Local energies of the spin-3/2 Ising comb with a field along x and a field along z

Each cell n ∈ ℤ has spins aₙ and bₙ of length 3/2 (ħ = 1), and

H = Σₙ [aᶻₙaᶻₙ₊₁ − 0.5 aᶻₙbᶻₙ − 0.75 (aˣₙ + bˣₙ) − 1.5 (aᶻₙ + bᶻₙ)].

Bound the ground-state energy per cell, e, by Barta's inequality with Jastrow functions.

Bounds are rounded outwards (lower ones down, upper ones and ⟨H⟩ up). Gaps come from the printed bounds.

No off-diagonal element in the z basis is positive. The ground state is then nonnegative, so for any ψ > 0, e is an average of the local energy Hψ/ψ per cell over configurations, and at least its minimum. For spins of length s and z component m, put ψ = φ Π √binomial(2s, s + m). A step from m to m ± 1 then contributes s ∓ m in place of a square root. A pattern lists the sites in the order a₁, b₁, a₂, … and repeats. Single and double arrows are m = ±½ and ±3/2.

For φ = 1 the local energy is −5.625 on ⇑⇑, −3.375 on ⇑↑, −1.125 on ⇑↓, 1.125 on ⇑⇓, −5.375 on ↑⇑ and −6.75 on ⇑⇑⇓⇑, and a search of all patterns finds nothing lower than −6.75.

For φ = Πₙ u^(aᶻₙ) v^(bᶻₙ) w^((aᶻₙ)²) t^((bᶻₙ)²), lowering aᶻₙ multiplies φ by u⁻¹ w^(−2aᶻₙ + 1); lowering bᶻₙ, by v⁻¹ t^(−2bᶻₙ + 1) (with the values before the move).

pattern | local energy | at u = 4/3, v = 5/2, w = 5/3, t = 5/4
⇑⇑ | −3.375 − 1.125(u⁻¹w⁻² + v⁻¹t⁻²) | −3.9668
⇑↑ | −1.125 − 1.125u⁻¹w⁻² − 0.75v⁻¹ − 0.375vt² | −3.1936
⇑↓ | 1.125 − 1.125u⁻¹w⁻² − 0.375v⁻¹t² − 0.75v | −1.2881
⇑⇓ | 3.375 − 1.125(u⁻¹w⁻² + vt⁻²) | 1.2713
⇑⇑↓⇑ | −4.125 − 0.5625u⁻¹w⁻² − 0.1875u⁻¹w² − 1.125v⁻¹t⁻² − 0.375u | −5.4555
⇑⇑↓↑ | −3.5 − 0.5625(u⁻¹w⁻² + v⁻¹t⁻²) − 0.1875(u⁻¹w² + vt²) − 0.375(v⁻¹ + u) | −5.5689
⇑⇑⇓↑ | −4.125 − 0.5625(u⁻¹w⁻² + v⁻¹t⁻² + uw⁻²) − 0.375v⁻¹ − 0.1875vt² | −5.5733
⇑⇑⇓↓ | −3.75 − 0.5625(u⁻¹w⁻² + v⁻¹t⁻² + uw⁻²) − 0.1875v⁻¹t² − 0.375v | −5.3706

Each piece of the local energy depends on at most three consecutive spins, so a configuration is a path through overlapping words, and the lowest is a cycle. The table shows a few, including the lowest from a search of them all, the pattern ⇑⇑⇓↑, so e ≥ −5.5733.

For φ = Πₙ u^(aᶻₙ) v^(bᶻₙ) w^((aᶻₙ)²) t^(2 aᶻₙbᶻₙ), lowering aᶻₙ multiplies φ by u⁻¹ w^(−2aᶻₙ + 1) t^(−2bᶻₙ); lowering bᶻₙ, by v⁻¹ t^(−2aᶻₙ).

pattern | local energy | at u = 6/7, v = 15/4, w = 13/9, t = 8/7
⇑⇑ | −3.375 − 1.125(u⁻¹w⁻²t⁻³ + v⁻¹t⁻³) | −3.9974
⇑↑ | −1.125 − 1.125u⁻¹w⁻²t⁻¹ − 0.75v⁻¹t⁻³ − 0.375vt³ | −3.9085
⇑↓ | 1.125 − 1.125u⁻¹w⁻²t − 0.375v⁻¹t⁻³ − 0.75vt³ | −3.8592
⇑⇓ | 3.375 − 1.125(u⁻¹w⁻²t³ + vt³) | −3.8614
⇑⇑↓⇑ | −4.125 − 0.5625(u⁻¹w⁻²t⁻³ + v⁻¹t⁻³ + v⁻¹t) − 0.1875u⁻¹w²t⁻³ − 0.375ut³ | −5.3932
⇑⇑⇓↑ | −4.125 − 0.5625(u⁻¹w⁻²t⁻³ + v⁻¹t⁻³ + uw⁻²t) − 0.375v⁻¹t³ − 0.1875vt⁻³ | −5.3206
⇑↑↓↑ | −2.375 − 0.5625u⁻¹w⁻²t⁻¹ − 0.1875(u⁻¹w²t⁻¹ + vt⁻¹ + vt³) − 0.375(v⁻¹t⁻³ + v⁻¹t + ut) | −5.2630
⇑↑↓⇓ | −1.125 − 0.5625(u⁻¹w⁻²t⁻¹ + vt⁻¹) − 0.1875(u⁻¹w²t³ + vt³) − 0.375(v⁻¹t⁻³ + ut⁻³) | −5.2591
⇑⇑⇓↑⇑↑↓⇑ | −3.5625 − 0.28125(u⁻¹w⁻²t⁻³ + u⁻¹w⁻²t⁻¹ + v⁻¹t + uw⁻²t) − 0.09375(u⁻¹w²t⁻³ + vt⁻³ + vt³) − 0.46875v⁻¹t⁻³ − 0.1875(v⁻¹t³ + ut³) | −5.3347

With words of three spins, the search finds no cycle below the pattern ⇑⇑↓⇑, so e ≥ −5.3932.

A matrix-product state of bond dimension 8 gives e ≤ −5.073. Each row below optimizes one factor for every product of z components of its type. Distances count places in the order above. The factors printed above were simplified, so a row of the same type can do better. A gap is the distance to −5.073 as a fraction of |e| ≈ 5.073.

products | factors | e ≥ | gap | some lowest patterns | ⟨H⟩ in ψ | time
one site, degree ≤ 2 | 4 | −5.491 | 8.2% | ⇑⇑↓⇑, ⇑⇑↓↑, ⇑⇑⇓↑ | −4.259 | 0.01 s
pairs, distance ≤ 1 | 6 | −5.371 | 5.9% | ⇑⇑↓⇑, ⇑⇑⇓↑, ⇑↑↓↑ | −4.373 | 0.02 s
pairs, distance ≤ 2 | 8 | −5.128 | 1.1% | ⇓⇑, ⇑⇑↓⇑, ⇑⇑↓↑ | −4.896 | 0.06 s
pairs, distance ≤ 3 | 10 | −5.127 | 1.1% | ⇓⇑, ⇑⇑↓⇑, ⇑⇑↓↑ | not computed | 0.5 s
degree ≤ 4, distance ≤ 1 | 18 | −5.280 | 4.1% | ↑⇑, ⇑⇑↓⇑, ⇑⇑↓↑ | −3.893 | 0.3 s

So local energies and that state give −5.127 ≤ e ≤ −5.073. The lower bound comes from the optimized factors of the row “pairs, distance ≤ 3”, by a separate certificate that is not printed. For comparison, locally translation-invariant density matrices on three spins give e ≥ −5.086 (0.04 s), a gap of 0.013, which is 4.2 times narrower than the 0.054 of local energies. Altogether, with those density matrices, −5.086 ≤ e ≤ −5.073.